A one-dimensional cluster A₃B with contact forces

The real line holds three bosons A of mass 5 and one particle B of mass 9. H = Σpᵢ²/2mᵢ + Σgᵢⱼδ(xᵢ − xⱼ) over six pairs (ħ = 1), where g(AA) = 1 and g(AB) = −3. Is A₃B stable, and where is the bottom E of its spectrum?

Decimal bounds, including those on the margin of stability, are rounded outwards (lower ones down, upper ones up). Percentages come from the printed bounds.

A pair of reduced mass μ has the cusp exp(−κ|x|), with κ = −μg: κ(AA) = −1 × 5/2 = −5/2 and κ(AB) = 3 × 45/14 = 135/14. So AB is bound at −½ × 135/14 × 3 = −405/28.

Hall–Post: the internal kinetic energy is the sum of the pairs' relative ones with weights (mᵢ + mⱼ)/24, and each weight divides that pair's energy. Dropping the AA repulsion leaves E ≥ −3 × (405/28)/(7/12) = −3645/49 ≥ −74.3878.

Barta: E is at least the least Hψ/ψ of any positive ψ. The product ψ of the six cusps cancels every δ, and decays in each gap at the rate a = Σκ of the pairs spanning it. With vᵢ = −∂ᵢ ln ψ/mᵢ, the two orderings up to reflection have
ordering | a | v | Hψ/ψ = −Σ½mv² | probability
AAAB | 65/14, 100/7, 405/14 | −13/14, −27/14, −41/14, 45/14 | −845/392 − 3645/392 − 8405/392 − 18225/392 = −3890/49 | 13/94
AABA | 65/14, 100/7, 65/14 | −13/14, −27/14, 15/14, 13/14 | −845/392 − 3645/392 − 2025/392 − 845/392 = −920/49 | 81/94
The least value, in AAAB, proves E ≥ −3890/49 ≥ −79.3878. The probabilities go as 1/Πa, and averaging gives E ≤ −8935/329 ≤ −27.1580.

The v need not be a gradient. Squaring ∂ᵢ + mᵢvᵢ proves E ≥ −max Σ½mv² whenever the separation speeds of two neighbours, before and after their exchange, add up to at least −2g: −2 for AA and 6 for AB. The optimum rounds to this, with v reversed and negated in mirror images.
ordering | v | Σ½mv²
AAAB | −0.22, −1.22, −2.22, 2.03 | 34.70705
AABA | −1.32, −2.32, 0.68, 2.43 | 34.65505
In AABA, for instance, AA has 2 × (−1) = −2, AB has 3 + 3 = 6 with ABAA and BA has 1.75 + 4.25 = 6 with AAAB. Hence E ≥ −34.70705.

For an upper bound, let the rate in a gap depend freely on the two groups that it separates: a = 7.6 for A–A₂B, 24.5 for B–A₃ and 16.2 for A₂–AB.
ordering | probability | v | Σ½mv² | contacts Σga
AAAB | 0.2368 | −1.52, −1.72, −1.66, 49/18 | 53.41 | 7.6 + 16.2 − 73.5 = −49.7
AABA | 0.7632 | −1.52, −1.72, 43/45, 1.52 | 23.06 | 7.6 − 48.6 − 22.8 = −63.8
The unrounded entries give E ≤ −30.2188, and sums of 3, 8 and 24 such functions, with identical particles told apart and then symmetrized, give −31.1348, −31.4605 and −31.5397 (1.3 s).

Against E ≤ −31.5397, relative gaps are 136% for Hall–Post, 152% for Barta and 9.9% for the unrounded v, whose bound is −34.6758 (9 ms). Dropping the AA repulsion lowers that to −46.028. Uncertified, the optimum's multipliers (and the trial state) give probability 0.601 (0.712) to AABA and 0.399 (0.288) to AAAB, while ⟨δ⟩ is 2.43 (3.49) for AA and 8.51 (8.17) for AB.

The same bound on the fragments gives thresholds of at least −25.8811 for A + A₂B, −405/28 for A₂ + AB and 0 for B + A₃. So A₃B is stable, by at least 5.6586, or about 18% of |E|.